Bound states of a waveguide junction with three leads

· · · A · ↑
· · B C D E
· F G · H ·
I J · · · ·
· K → · · ·
· ↓ · · · ·

The lettered columns are 2, 2, 2, 2, 3 and 2 wide, and the rows, from the top, 3, 3, 2, 2 and 2 high. Each arrow continues its row or column to infinity. With hard walls, bound the eigenvalues λₙ of −∇² below the continuum.

Bounds are rounded outwards (lower ones down, upper ones up). Gaps and binding energies come from the printed numbers.

The leads are 2 wide, so the continuum's edge is π²/4 = 2.467401. Hersch's method gives each shared border its own number p, and adds p∫ψ² over that border to the energy on one side and −p∫ψ² on the other, which changes nothing in total. Each piece then separates into intervals with these Robin coefficients at their ends (∞ at walls), and λ₁ is at least the lowest piece's level. The table gives each interval's two coefficients and its ground state, with rounded constants and coordinates measured within the piece, and adds up the exact levels, each rounded down.

piece | x ends: ground state | y ends: ground state | level ≥
A | (∞, ∞): sin(πx/2) | (−1.3, ∞): sinh(1.30(3−y)) | 2.467 − 1.688 = 0.779
B | (∞, −0.4): sin(0.380x) | (0.7, ∞): sin(0.770(3−y)) | 0.144 + 0.592 = 0.736
C | (0.4, −0.2): sin(0.133x + 0.32) | (∞, 1.3): sin(0.854y) | 0.017 + 0.728 = 0.745
D | (0.2, 0.4): cos(0.409x − 0.45) | (0.7, ∞): sin(0.770(3−y)) | 0.167 + 0.592 = 0.759
E | (−0.4, ∞): sin(0.380(2−x)) | (∞, 1.3): sin(0.854y) | 0.144 + 0.728 = 0.872
F | (∞, −0.7): sinh(0.570x) | (0.8, ∞): sin(1.10(2−y)) | −0.326 + 1.209 = 0.883
G | (0.7, ∞): sin(1.07(2−x)) | (∞, −0.7): sinh(0.570y) | 1.153 − 0.326 = 0.827
H | (∞, ∞): sin(πx/3) | (∞, −0.7): sinh(0.570y) | 1.096 − 0.326 = 0.770
I | (∞, −1.3): sinh(1.28x) | (∞, ∞): sin(πy/2) | −1.651 + 2.467 = 0.816
J | (1.3, ∞): sin(1.20(2−x)) | (0.8, −0.8): exp(0.8y) | 1.436 − 0.640 = 0.796
K | (∞, 1.3): sin(1.20x) | (1.3, −0.8): sinh(0.783y + 0.70) | 1.436 − 0.613 = 0.823

The leads at E and K, with p = −1.3, have π²/4 − 1.3² ≥ 0.777. So λ₁ ≥ 0.736.

Cutting off a lead 1.5 widths down with a Robin wall of coefficient κ leaves a tail that costs at least its threshold minus κ². So λₙ is at least the smaller of that and the cut region's n-th level, which finite elements bound by Lehmann–Goerisch. The same functions, with tails that decay at the rate κ, give upper bounds. Binding is the edge minus the upper bound.

n | κ | lower | upper | binding/edge | gap/binding
1 | 1.257 | 0.886677 | 0.886688 | 64.1% | 0.00070%
2 | 1.09 | 1.27861 | 1.27863 | 48.2% | 0.0017%
3 | 0.8339 | 1.77176 | 1.77184 | 28.2% | 0.012%
4 | 0.7971 | 1.83181 | 1.83187 | 25.8% | 0.0094%
5 | 0.6335 | 2.06586 | 2.06591 | 16.3% | 0.012%
6 | 0.4855 | 2.23147 | 2.23154 | 9.56% | 0.030%

Neumann cuts at the arrows' tails leave level 7 at or above 2.496, so exactly six levels lie below the edge. The maps give the trial probabilities in percent (uncertified), with the sign of ψ, or ± where both signs matter.

n = 1, with under 1% in the leads:
 ·  ·  ·  1  ·  ·
 ·  ·  3 20 61  7
 · <1 <1  ·  8  ·
<1 <1  ·  ·  ·  ·
 · <1  ·  ·  ·  ·

n = 2, with under 1% in the leads:
  ·   ·   ·  +2   ·   ·
  ·   · +23 +41 ±19  −9
  ·  <1  +2   ·  −4   ·
 <1  <1   ·   ·   ·   ·
  ·  <1   ·   ·   ·   ·

n = 3, with 8% in the leads:
  ·   ·   ·  <1   ·   ·
  ·   ·  +2  ±1  ±3  +4
  · +11  +5   ·  <1   ·
 +5 +35   ·   ·   ·   ·
  · +26   ·   ·   ·   ·

n = 4, with 6% in the leads:
  ·   ·   ·  <1   ·   ·
  ·   · +10  ±4 ±23 +37
  ·  <1  +1   ·  −8   ·
 −1  −5   ·   ·   ·   ·
  ·  −5   ·   ·   ·   ·

n = 5, with 8% in the leads:
  ·   ·   ·  −2   ·   ·
  ·   · +13  −9  ±9  −4
  · +11 +17   · +13   ·
 <1  ±2   ·   ·   ·   ·
  · −12   ·   ·   ·   ·

n = 6, with 16% in the leads:
  ·   ·   ·  −1   ·   ·
  ·   · +12  ±6 ±10  <1
  · −11  ±1   · +11   ·
 −3 −13   ·   ·   ·   ·
  · +16   ·   ·   ·   ·